The mean square radius and mean inverse square radius of a donor with a central-cell attraction, for l = 1

One particle moves in the 3D continuum with H = −½∇² + V, where V = −1/r − exp(−r/5)/(2r). Its lowest state with angular momentum l = 1 is ψ, with energy E₀. Enclose the mean square radius ⟨r²⟩ and the mean inverse square radius ⟨1/r²⟩, using trial functions that are r exp(−κr) times a polynomial of n terms. Bounds are rounded outwards. Widths are taken from the printed bounds; other table entries, intermediate steps and diagnostics use unrounded values.

The bound τ is rounded up, except where it multiplies another number. The table's energies E and the margin after “within” are rounded up too.

The exponential is at most 1, so V ≥ −3/(2r), and the second l = 1 level is at least that Coulomb problem's, β = −1/8.

Take the radial trial function φ = g = r exp(−3r/4). Averages over the density g²r² are [rᵏ exp(−μr)] = (81/256)(k + 4)!/(3/2 + μ)^(k + 5). Hφ = hg, with h = 1/(2r) − 9/32 − exp(−r/5)/(2r). So E = [h] ≈ 3/16 − 9/32 − 0.1136503 ≈ −0.20740, and [h²] ≈ 3/64 − 27/256 + 81/1024 − 0.06440184 + 0.06392830 + 0.02306504 ≈ 0.0430993, which before rounding leaves the variance σ² ≈ 8.4423×10⁻⁵. By Temple and Eckart, φ's angle to ψ has tan θ ≤ τ = σ/(β − E) = 0.0091882/0.082400 ≈ 0.11151.

A small angle alone does not bound an unbounded A. But expanding ⟨ψ|A|φ⟩ about either state shows that their means differ by at most τ(Δ + Δ_ψ), where Δ and Δ_ψ are the standard deviations of A in φ and ψ. For A = r², φ has ⟨A⟩ = 40/3 ≈ 13.33 and ⟨A²⟩ = 8960/27, so Δ = 12.41. The gap limits ψ's spread: Aψ's excited part has the energy ½⟨A′²⟩, so Δ_ψ² ≤ ⟨A′²⟩/(2(β − E)) = 24.27⟨r²⟩. The unknown X = ⟨r²⟩ then obeys X ≤ 14.72 + 0.5494√X, so X ≤ 16.99. From below, A ≥ 0 is enough (Weinhold): ⟨A⟩ ≥ ⟨ψ|A|φ⟩²/13.33 ≥ (13.33 − 0.1115×12.41)²/(13.33(1 + τ²)) ≈ 10.57.

For A = 1/r², Hardy's inequality for l = 1 gives A ≤ 8T/9. For l = 1, the kinetic energy T obeys T/2 − 3/(2r) ≥ −9/16, so T ≤ 2(H + 9/16). The error δ = φ − ψ cos θ has ‖δ‖² ≤ τ²/(1 + τ²) = 0.0123 and, by Temple, ⟨δ|H − E₀|δ⟩ = E − E₀ ≤ σ²/(β − E) = 0.0010246. So ⟨δ|T|δ⟩ ≤ 2(0.00102 + 0.0123×0.3551) ≈ 0.0108. In φ, ⟨A⟩ = 3/16 = 0.1875, and since √⟨A⟩ is a norm, cos θ √⟨A⟩ in ψ is within 0.0979 of 0.4330. That gives [0.112, 0.286].

Each row takes the round κ with the least τ, in a range set by a numerical estimate of ⟨r⟩, with round coefficients up to n = 2 and Ritz vectors beyond, all evaluated in exact rationals. The times leave out the search:
n | κ | ms | E | σ | τ | ⟨r²⟩ in φ | in ψ | ⟨1/r²⟩ in φ | in ψ
1 | 3/4 | 0.5 | −0.207400 | 0.00919 | 0.112 | 13.33 | [10.5, 17.0] | 0.1875 | [0.112, 0.286]
2 | 3/4 | 1 | −0.207738 | 0.00541 | 0.0655 | 14.01 | [12.3, 16.2] | 0.1782 | [0.132, 0.232]
3 | 3/4 | 2 | −0.207842 | 0.000297 | 0.00359 | 14.71 | [14.60, 14.83] | 0.1744 | [0.1718, 0.1771]
4 | 3/4 | 4 | −0.207842 | 0.000254 | 0.00307 | 14.71 | [14.61, 14.81] | 0.1745 | [0.1721, 0.1768]
6 | 4/5 | 6 | −0.207842 | 1.15×10⁻⁵ | 0.000139 | 14.7059 | [14.7020, 14.7105] | 0.17446 | [0.17436, 0.17457]
8 | 4/5 | 10 | −0.207842 | 4.08×10⁻⁷ | 4.93×10⁻⁶ | 14.70592 | [14.70578, 14.70609] | 0.1744635 | [0.1744598, 0.1744672]

The last intervals are 0.0021% and 0.0042% of their middles wide. Finite differences (uncertified) give ⟨r²⟩ = 14.71 and ⟨1/r²⟩ = 0.1745, and the rest of the spectrum from −0.0757, so β keeps 63% of the gap. The worked φ's true tan θ is 0.052, against 0.12. For ⟨r²⟩, the true Δ_ψ is 14.0, against the last row's bound of 18.9.